7 repelling beads joined by 11 springs

Classical beads a to g move in three dimensions. Each of the springs ab, af, bc, bf, bg, cd, cg, de, ef, eg, fg has the energy r²/2, and each of the 21 pairs of beads adds 1/r, r being their distance. Springs can cross. Enclose the lowest energy E₀.

Bounds are rounded outwards (lower ones down, upper ones up), the best c down, and energies in other dimensions up. Gaps come from the printed bounds.

For any w > 0, 1/r ≥ m(w) − wr²/2 with m = (3/2)w^(1/3), and equality at w = 1/r³. Giving each pair a weight w leaves Σ m(w) plus a quadratic form in the positions, with the matrix Ω = L − L(w), where L is the springs' graph Laplacian and L(w) that of the weights. So Ω ⪰ 0 proves E₀ ≥ Σ m(w).

Equal weights. The degrees are 2, 4, 3, 2, 3, 4, 4, and det(λ − L) = λ(λ² − 6λ + 6)(λ² − 8λ + 14)². Its lowest nonzero root, 1.2679, must cover the eigenvalue 7w of L(w), so w = 0.1811 (rounded down) and E₀ ≥ 17.82.

Paths. There are 11, 9, 1 pairs at graph distances D = 1, 2, 3. Try w = c/D³. By Cauchy–Schwarz a pair's r² is at most D times the sum of r² along a shortest path, so it loads each spring there by c/D², shared equally among such paths. The loads, divided by c, are
bc ef: 1 + (5/2)/4 + (1/2)/9 = 1.6806
cd de: 1 + 2/4 + (1/2)/9 = 1.5556
ab af: 1 + (3/2)/4 + (1/2)/9 = 1.4306
cg eg: 1 + (3/2)/4 = 1.375
bf bg fg: 1 + 1/4 = 1.25
Loads up to 1 keep Ω ⪰ 0, so c ≈ 0.5950. The unrounded c gives m ≈ 1.2617, 0.6308, 0.4206 and E₀ ≥ 19.97. Testing Ω directly allows c = 0.6859, for 20.94.

Free weights. E is convex in the Gram matrix of the beads, so its minimum in 6 dimensions is easy to find, and its unrounded distances give the best w, here rounded down.
pairs | D | r | w | m
ab af | 1 | 1.151 | 0.655 | 1.30268
bc ef | 1 | 1.291 | 0.464 | 1.16126
bf | 1 | 1.062 | 0.834 | 1.41193
bg fg | 1 | 1.032 | 0.911 | 1.45411
cd de | 1 | 1.227 | 0.54 | 1.22149
cg eg | 1 | 1.076 | 0.803 | 1.39422
ac ae | 2 | 2.411 | 0.0713 | 0.62200
ag | 2 | 1.867 | 0.153 | 0.80227
bd df | 2 | 2.243 | 0.0886 | 0.66871
be cf | 2 | 1.833 | 0.162 | 0.81770
ce | 2 | 1.595 | 0.246 | 0.93987
dg | 2 | 1.607 | 0.24 | 0.93217
ad | 3 | 3.169 | 0.0314 | 0.47323
Ω has the diagonal 0.363, 0.885, 0.714, 0.471, 0.714, 0.885, 0.179, and exact elimination finds only the positive pivots 0.363, 0.558, 0.306, 0.005, 0.007, 0.003. So E₀ ≥ 21.8438. Weights of 14 digits (<0.01 s) give 21.852632, and with the best of 150 descents in 3D,
21.852632 ≤ E₀ ≤ 21.852633.

Relative to the upper bound, the gap is 18% with equal weights, 8.6% with paths, 4.2% with the best c and under 0.0001% with free weights. The relaxed optimum spans 3 dimensions (numerically), with Σx² = 6.63, 1.84, 0.335 along its principal axes. The best energies found in 1D (25.0453) and in 2D (21.9093) obey the same bound.